Two unequal rooms joined by two doors

The hard box 0 < x < 17, 0 < y < 12 has a thin hard wall at x = 12, open for 1 < y < 3 and 7 < y < 11. Bound the lowest levels of the continuum −∇².

Bounds, including those on the lowest level's shift, are rounded outwards (lower ones down, upper ones up). Gaps, percentages and the shift come from the printed numbers.

Without the wall, the first levels are 433π²/41616 = 0.1027 and 865π²/41616 = 0.2051. With the doors shut, the first is π²/72 = 0.137078. At energy E, the mode sin qy with q = mπ/12 has κ = √(q² − E), and with unit value at the wall and zero at both ends, its slope drops there by D = κ(coth 12κ + coth 5κ).

Weinstein's method lowers the levels by relaxing ψ = 0 on the wall to the single condition ∫gψ dy = 0. Take g = 3 on (0.75, 1), 4 on (3, 3.25), 3 on (3.25, 6.75), 12 on (6.75, 7), 6 on (11, 11.25) and 1 on (11.25, 12), so that G = ∫g sin qy dy = [3 cos(3q/4) − 3 cos(q) + 4 cos(3q) − cos(13q/4) + 9 cos(27q/4) − 12 cos(7q) + 6 cos(11q) − 5 cos(45q/4) − cos(12q)]/q. At E = 0.133:

m | κ | D | G | G²/D ≤
1 | 0.253892i | −2.5887 | 14.0262 | −75.99
2 | 0.3757 | 0.7695 | 3.740 | 18.18
3 | 0.6956 | 1.3925 | −5.3404 | 20.49
4 | 0.9816 | 1.963 | −3.423 | 5.97
5 | 1.257 | 2.514 | 3.695 | 5.44
6 | 1.528 | 3.056 | −3.560 | 4.15
7 | 1.796 | 3.592 | 2.187 | 1.34
8 | 2.0624 | 4.125 | 3.167 | 2.44
9 | 2.328 | 4.656 | 3.436 | 2.54
10 | 2.5925 | 5.185 | −3.503 | 2.37

The later terms add at most 12.17, for a total of at most −0.9. A negative total means that the constraint removes the one level below E, so λ₁ ≥ 0.133. From above, let ψ solve −∇²ψ = Eψ in each room. Across the doors it is piecewise linear, with 0 at the ends and 1 at 1.5, 2 at 2, 2 at 2.5, 5 at 7.5, 6 at 9 and 3 at 10.5. Its transform is F = [−2 sin(q) + 2 sin(2q) + 4 sin(5q/2) − 4 sin(3q) − 10 sin(7q) + 28/3 sin(15q/2) + 8/3 sin(9q) + 4 sin(21q/2) − 6 sin(11q)]/q². At E = 0.134:

m | κ | D | F | F²D ≤
1 | 0.255854i | −3.503 | 13.365 | −625.7
2 | 0.3744 | 0.7670 | −12.763 | 125.0
3 | 0.6949 | 1.391 | 10.198 | 144.7
4 | 0.9811 | 1.962 | 3.528 | 24.5
5 | 1.257 | 2.514 | −5.119 | 65.9
6 | 1.5275 | 3.055 | 3.4085 | 35.5
7 | 1.7957 | 3.591 | −1.246 | 5.6
8 | 2.062 | 4.124 | −2.369 | 23.2
9 | 2.3276 | 4.655 | −2.380 | 26.4
10 | 2.5923 | 5.185 | 1.323 | 9.1

The later terms add at most 85.4, for a total of at most −80.4. This has the sign of ∫|∇ψ|² − Eψ², so λ₁ ≤ 0.134. With several functions of each kind the sums become matrices, whose negative eigenvalues count the levels. The first row below starts afresh, with a constant g on each piece of wall and a single hat function in each door, and later rows subdivide these, most finely near the wall's tips.

functions g, ψ | λ₁ | λ₂ | λ₃ | λ₄ | λ₁'s gap/shift | time
3, 2 | 0.1321 to 0.1345 | 0.287 to 0.321 | 0.3363 to 0.3408 | 0.392 to 0.418 | 63% | 0.1 s
12, 10 | 0.13312 to 0.13344 | 0.3073 to 0.3107 | 0.3395 to 0.3400 | 0.4047 to 0.4076 | 8.4% | 0.2 s
24, 20 | 0.133225 to 0.133299 | 0.3084 to 0.3093 | 0.3396 to 0.3398 | 0.4056 to 0.4063 | 1.9% | 0.4 s
48, 40 | 0.1332551 to 0.1332631 | 0.3087 to 0.3089 | 0.3397 to 0.3398 | 0.4058 to 0.4060 | 0.21% | 0.7 s

The shift of λ₁ from the shut room is 0.003814 to 0.003823, and the table divides by the first. That is 11% of what removing the wall would give, with 50% of it open.